Onsager's bound for 72 ions in a quartic trap

72 classical point ions move in three dimensions, each of charge q = 1. A pair at distance r has the energy qq′/r, and the trap gives each particle ρ⁴/4 + ρ²/2, where ρ is its distance from the centre. Enclose the lowest energy E₀.

Bounds are rounded outwards (lower ones down, upper ones up). Gaps come from the printed bounds.

Onsager's idea is to smear each charge over a ball of radius a. By Newton's theorem that can only lower the repulsions, and it adds the self-energy 3q²/(5a). The result is a charged fluid, whose energy is convex in its density, so it can't lie below the fluid's equilibrium.

Averaging over the ball takes ρ² to ρ² + (3/5)a² and ρ⁴ to ρ⁴ + 2a²ρ² + (3/7)a⁴. With a = 0.53 (the best in a scan by steps of 0.01), a ball in the well W = ρ⁴/4 + 0.7191ρ²/2 thus has the true trap energy plus 0.069053. In equilibrium Gauss's law puts the charge y = ρ²W′ = ρ⁵ + 0.7191ρ³ within ρ, so the fluid runs from ρ = 0 to R = 2.2926, where y = 72. Its energy ∫ (y/ρ + W) dy is the rise of 0.694444ρ⁹ + 1.1557ρ⁷ + 0.465394ρ⁵ between them, which is 1629.25 with the unrounded edges and coefficients. Correcting 72 trap energies, and removing 72 self-energies of 1.1321, gives E₀ ≥ 1542.76. These other radii do worse:
a | coefficient of ρ²/2 | outer edge | self-energy | lower bound
0.23 | 0.9471 | 2.274 | 2.6087 | 1470.2
0.33 | 0.8911 | 2.279 | 1.8182 | 1518.7
0.43 | 0.8151 | 2.285 | 1.3953 | 1537.9
0.63 | 0.6031 | 2.302 | 0.9524 | 1538.8
0.73 | 0.4671 | 2.313 | 0.8219 | 1528.6
0.93 | 0.1351 | 2.341 | 0.6452 | 1494.8
In every row, the inner edge is 0.

The best of 300 numerical descents gives 1542.76 ≤ E₀ ≤ 1546.54. Its particles lie at these ρ:
fluid | crystal | 2a | median distance to the nearest particle
0.00–2.29 | 8 at 1.07–1.08, 64 at 1.92–1.99 | 1.06 | 0.87

Overlapping balls account for 7.9% of the gap (uncertified, from unrounded values): 199 pairs within 1.06, the closest at 0.83. The rest is the smeared crystal's energy above the fluid's. Relative to the correlation energy, 119.5, by which the crystal undercuts the 1665.99 of a fluid in the true trap, the gap is 3.2%.